Single positivity conditions for spinless fermions on a square pyramid

The c are fermion operators, and n = c†c. There are N particles. Enclose the lowest eigenvalue E₀ of
  (a) H = 4n₁n₂ + 4n₁n₄ + 4n₁n₅ + 4n₂n₃ + 4n₂n₅ + 4n₃n₄ + 4n₃n₅ + 4n₄n₅ − (c†₁c₂ + c†₁c₄ + c†₁c₅ + c†₂c₃ + c†₂c₅ + c†₃c₄ + c†₃c₅ + c†₄c₅ + h.c.); N = 3
  (b) H = 4n₁n₂ + 4n₁n₄ + 4n₁n₅ + 4n₂n₃ + 4n₂n₅ + 4n₃n₄ + 4n₃n₅ + 4n₄n₅ − (c†₁c₂ − c†₁c₄ + c†₁c₅ − c†₂c₃ + c†₂c₅ + c†₃c₄ + c†₃c₅ + c†₄c₅ + h.c.); N = 3

Bounds are rounded outwards (lower ones down, upper ones up). Percentages come from the rounded numbers as printed.

(a) H is unchanged by complex conjugation and the site permutations (1 2 3 4) and (1 3). Average the ground state over the group that these generate, and write ≃ between operators that then have equal means. Then H ≃ −8c†₁c₂ − 8c†₁c₅ + 16n₁n₂ + 16n₁n₅. The aim is to write this as a constant plus positive multiples of operators P with ⟨P⟩ ≥ 0. Below, |A|² is A†A. The standard conditions D, Q and G are A†A for A made of cc, c†c† and c†c, while T1 and T2 are A†A + AA† for ccc and c†cc.

With inequalities on single sites and bonds, the operators are
  P₁ = Σn − 3 ≃ −3 + 4n₁ + n₅ (mean 0)
  P₂ = (1 − n₁)(1 − n₂) = 1 − n₁ − n₂ + n₁n₂ ≃ 1 − 2n₁ + n₁n₂ (Q)
  P₃ = |n₁(1 − n₂) − c†₁c₂|² = n₁ + n₂ − 2n₁n₂ − (c†₁c₂ + h.c.) ≃ 2n₁ − 2c†₁c₂ − 2n₁n₂
  P₄ = n₁n₅ (D)
  P₅ = (1 − n₁)(1 − n₅) = 1 − n₁ − n₅ + n₁n₅ (Q)
  P₆ = |n₁(1 − n₅) − c†₁c₅|² = n₁ + n₅ − 2n₁n₅ − (c†₁c₅ + h.c.) ≃ n₁ + n₅ − 2c†₁c₅ − 2n₁n₅
Then 3H ≃ 40P₁ + 72P₂ + 12P₃ + 20P₄ + 52P₅ + 12P₆ − 4, so E₀ ≥ −4/3 ≥ −1.3334.

Allowing triangles too, the new operators are
  P₇ = |c†₁ + c†₂ + c†₅|² = 3 − n₁ − n₂ − n₅ − (c†₁c₂ + c†₁c₅ + c†₂c₅ + h.c.) ≃ 3 − 2n₁ − n₅ − 2c†₁c₂ − 4c†₁c₅
  P₈ = n₁n₂n₅ + (1 − n₁)(1 − n₂)(1 − n₅) = 1 − n₁ − n₂ − n₅ + n₁n₂ + n₁n₅ + n₂n₅ ≃ 1 − 2n₁ − n₅ + n₁n₂ + 2n₁n₅ (T1)
Then H ≃ 10P₁ + 12P₂ + 2P₃ + 2P₇ + 8P₈ + 4, so E₀ ≥ 4.

For an upper bound, take the state (unnormalized; a ket lists its sites' occupations, and its own creation operators stand in the order of those sites):
  3|11100⟩ + 3|11010⟩ + |11001⟩ + 3|10110⟩ − |10011⟩ + 3|01110⟩ + |01101⟩ + |00111⟩ on sites 1, 2, 3, 4 and 5, with ⟨c†₁c₂⟩ = ⟨c†₁c₄⟩ = ⟨c†₂c₃⟩ = ⟨c†₃c₄⟩ = 9/40, ⟨c†₁c₅⟩ = ⟨c†₂c₅⟩ = ⟨c†₃c₅⟩ = ⟨c†₄c₅⟩ = 3/20, ⟨n₁n₂⟩ = ⟨n₁n₄⟩ = ⟨n₂n₃⟩ = ⟨n₃n₄⟩ = 19/40, ⟨n₁n₅⟩ = ⟨n₂n₅⟩ = ⟨n₃n₅⟩ = ⟨n₄n₅⟩ = 1/20
This gives −8·(9/40) − 8·(3/20) = −3 from the hopping and 16·(19/40) + 16·(1/20) = 42/5 from the interaction. So ⟨H⟩ = 27/5 = 5.4.

Hence 4 ≤ E₀ ≤ 5.4, a gap of 47% of the energy that the trial state gains by hopping (3). Numerically (uncertified) E₀ ≈ 5.3944, so the lower bound has over 99% of the slack.

(b) H is unchanged by complex conjugation and the site permutations (1 2)(3 4) and (1 3)(2 4). Average the ground state over the group that these generate, and write ≃ between operators that then have equal means. Then H ≃ −4c†₁c₂ + 4c†₁c₄ − 8c†₁c₅ + 8n₁n₂ + 8n₁n₄ + 16n₁n₅.

With inequalities on single sites and bonds, the operators are
  P₁ = Σn − 3 ≃ −3 + 4n₁ + n₅ (mean 0)
  P₂ = (1 − n₁)(1 − n₂) = 1 − n₁ − n₂ + n₁n₂ ≃ 1 − 2n₁ + n₁n₂ (Q)
  P₃ = |n₁(1 − n₂) − c†₁c₂|² = n₁ + n₂ − 2n₁n₂ − (c†₁c₂ + h.c.) ≃ 2n₁ − 2c†₁c₂ − 2n₁n₂
  P₄ = (1 − n₁)(1 − n₄) = 1 − n₁ − n₄ + n₁n₄ ≃ 1 − 2n₁ + n₁n₄ (Q)
  P₅ = |n₁(1 − n₄) + c†₁c₄|² = n₁ + n₄ − 2n₁n₄ + (c†₁c₄ + h.c.) ≃ 2n₁ + 2c†₁c₄ − 2n₁n₄
  P₆ = n₁n₅ (D)
  P₇ = (1 − n₁)(1 − n₅) = 1 − n₁ − n₅ + n₁n₅ (Q)
  P₈ = |n₁(1 − n₅) − c†₁c₅|² = n₁ + n₅ − 2n₁n₅ − (c†₁c₅ + h.c.) ≃ n₁ + n₅ − 2c†₁c₅ − 2n₁n₅
Then 3H ≃ 40P₁ + 36P₂ + 6P₃ + 36P₄ + 6P₅ + 20P₆ + 52P₇ + 12P₈ − 4, so E₀ ≥ −4/3 ≥ −1.3334.

Allowing triangles too, the new operators are
  P₉ = |c†₁ + c†₂ + c†₅|² = 3 − n₁ − n₂ − n₅ − (c†₁c₂ + c†₁c₅ + c†₂c₅ + h.c.) ≃ 3 − 2n₁ − n₅ − 2c†₁c₂ − 4c†₁c₅
  P₁₀ = n₁n₄n₅ + (1 − n₁)(1 − n₄)(1 − n₅) = 1 − n₁ − n₄ − n₅ + n₁n₄ + n₁n₅ + n₄n₅ ≃ 1 − 2n₁ − n₅ + n₁n₄ + 2n₁n₅ (T1)
Then H ≃ 10P₁ + 8P₂ + 4P₄ + 2P₅ + 2P₉ + 8P₁₀ + 4, so E₀ ≥ 4.

For an upper bound, take the state:
  2|11100⟩ + 2|11010⟩ + |11001⟩ − 2|10110⟩ − 2|10101⟩ − 2|01110⟩ + 2|01011⟩ − |00111⟩ on sites 1, 2, 3, 4 and 5, with ⟨c†₁c₂⟩ = ⟨c†₃c₄⟩ = 2/13, ⟨c†₁c₄⟩ = ⟨c†₂c₃⟩ = −4/13, ⟨c†₁c₅⟩ = ⟨c†₂c₅⟩ = ⟨c†₃c₅⟩ = ⟨c†₄c₅⟩ = 3/13, ⟨n₁n₂⟩ = ⟨n₃n₄⟩ = 9/26, ⟨n₁n₄⟩ = ⟨n₂n₃⟩ = 4/13, ⟨n₁n₅⟩ = ⟨n₂n₅⟩ = ⟨n₃n₅⟩ = ⟨n₄n₅⟩ = 5/26
This gives −4·(2/13) + 4·(−4/13) − 8·(3/13) = −48/13 from the hopping and 8·(9/26) + 8·(4/13) + 16·(5/26) = 108/13 from the interaction. So ⟨H⟩ = 60/13 ≤ 4.6154.

Hence 4 ≤ E₀ ≤ 4.6154, a gap of 17% of the energy that the trial state gains by hopping (3.692). Numerically E₀ ≈ 4.6007, so the lower bound has 98% of the slack.